Bottom of the lowest band, from local energies, in a body-centred tetragonal lattice with space group I4/mmm

A particle in the infinite continuum has H = −∇² + V, where

V = −6 C₁
C₁ = cos 2x cos y cos z + cos x cos 2y cos z

The coordinates are the phases bᵢ·r of the conventional cell's reciprocal basis, so ∇² = ∂x² + ∂y² + 1.5∂z², with energies in units of ħ²b₁²/2m. Reciprocal vectors G = (h, j, l) have integer entries with h + j + l even, and |G|² = h² + j² + 1.5l². Bound the least energy E₀, which is measured from V's mean.

Bounds are rounded outwards (lower ones down, upper ones up). Percentages come from the printed numbers.

Term by term, V ≥ v = −(6×2) = −12. To improve on E₀ ≥ −12, write H = (∇ + ∇S)†·(∇ + ∇S) + ε, with S real and periodic. Here ε = V + ∇²S − |∇S|² is the local energy of exp(−S). The first term is nonnegative and annihilates exp(−S), so min ε ≤ E₀ ≤ max ε (Barta).

Build S from C₁. Each symmetrized wave C below has −∇²C = tC, so its coefficient in ∇Cᵢ·∇Cⱼ is that in CᵢCⱼ times (tᵢ + tⱼ − t)/2.

wave | t | size at most
C₁ | 6.5 | 2
C₂ = cos x cos y | 2 | 1
C₃ = cos 2x + cos 2y | 4 | 2
C₄ = cos 2z | 6 | 1
C₅ = cos x cos y cos 2z | 8 | 1
C₆ = cos 3x cos y + cos x cos 3y | 10 | 2
C₇ = cos 2x cos 2z + cos 2y cos 2z | 10 | 2
C₈ = cos 4x + cos 4y | 16 | 2
C₉ = cos 3x cos y cos 2z + cos x cos 3y cos 2z | 16 | 2
C₁₀ = cos 3x cos 3y | 18 | 1
C₁₁ = cos 4x cos 2y + cos 2x cos 4y | 20 | 2
C₁₂ = cos 4x cos 2z + cos 4y cos 2z | 22 | 2
C₁₃ = cos 3x cos 3y cos 2z | 24 | 1
C₁₄ = cos 4x cos 2y cos 2z + cos 2x cos 4y cos 2z | 26 | 2

C₁² = 1/4 + (1/4) C₂ + (1/8) C₃ + (1/4) C₄ + (1/4) C₅ + (1/4) C₆ + (1/8) C₇ + (1/8) C₈ + (1/4) C₉ + (1/4) C₁₀ + (1/8) C₁₁ + (1/8) C₁₂ + (1/4) C₁₃ + (1/8) C₁₄, so |∇C₁|² = 13/8 + (11/8) C₂ + (9/16) C₃ + (7/8) C₄ + (5/8) C₅ + (3/8) C₆ + (3/16) C₇ − (3/16) C₈ − (3/8) C₉ − (5/8) C₁₀ − (7/16) C₁₁ − (9/16) C₁₂ − (11/8) C₁₃ − (13/16) C₁₄

For S = s₁C₁, ε has mean −1.625 s₁², and its terms include C₁ times −6 − 6.5 s₁.

The coefficient −12/13 would make ∇²S cancel V. Tuned for a term-by-term estimate, S = −0.48 C₁ gives
ε = −0.3744 − 2.88 C₁ − 0.3168 C₂ − 0.1296 C₃ − 0.2016 C₄ − 0.144 C₅ − 0.0864 C₆ − 0.0432 C₇ + 0.0432 C₈ + 0.0864 C₉ + 0.144 C₁₀ + 0.1008 C₁₁ + 0.1296 C₁₂ + 0.3168 C₁₃ + 0.1872 C₁₄.
The waves add up to at most 8.496 in size, so E₀ ≥ −8.88.

Tuned for the true minimum, S = −0.64 C₁ gives
ε = −0.6656 − 1.84 C₁ − 0.5632 C₂ − 0.2304 C₃ − 0.3584 C₄ − 0.256 C₅ − 0.1536 C₆ − 0.0768 C₇ + 0.0768 C₈ + 0.1536 C₉ + 0.256 C₁₀ + 0.1792 C₁₁ + 0.2304 C₁₂ + 0.5632 C₁₃ + 0.3328 C₁₄.
Subdivision proves −4.61 ≤ ε ≤ 3.7 everywhere.

Since min ε is concave in S, it can be maximized numerically, and then proved by subdivision. The listed waves join S in order of their terms' sizes in the last ε above. The shortfall is measured from the upper end of −2.6558 ≤ E₀ ≤ −2.6557, which Ritz's method and a Schur complement give in 731 fully symmetric functions (the ground state is positive, so it has that symmetry).

waves in S | rounded coefficient of C₁ | E₀ ≥ | relative shortfall | time
C₁ | −0.64 | −4.61 | 74% | 68 ms
+ C₂, C₁₄ | −0.80 | −3.84 | 45% | 1.3 s
+ C₃, C₁₂, C₁₃ | −0.80 | −3.79 | 43% | 1.9 s
+ C₄, C₅, C₆, C₇, C₈, C₉, C₁₀, C₁₁ | −0.83 | −3.16 | 19% | 0.8 s
+ 14 more from the previous row's ε | −0.65 | −2.739 | 3.1% | 1.2 s

Second-order perturbation theory gives −6²×(1/4)/6.5 ≈ −1.385, which is provably too high, by about 48% of |E₀|.

Scale V by λ, and compare the first row's bound and relative shortfall with those of the Schur complement on the 6 functions of least t, which lowers λV among the rest to a floor proved afresh for each λ. Barta's bounds use the unrounded coefficients.

λ | E₀ at most | floor of λV | rounded coefficient in S | Barta | Schur
0.25 | −0.08871 | −3 | −0.23 | −0.3988 (350%) | −0.08913 (0.47%)
1 | −2.6557 | −12 | −0.64 | −4.61 (74%) | −5.75 (117%)
4 | −27.7 | −48 | −1.4 | −30.7 (11%) | −46.3 (67%)
16 | −150.2 | −192 | −3.0 | −154.6 (2.9%) | −214 (42%)

Barta's bound is the higher only at λ = 1, 4 and 16.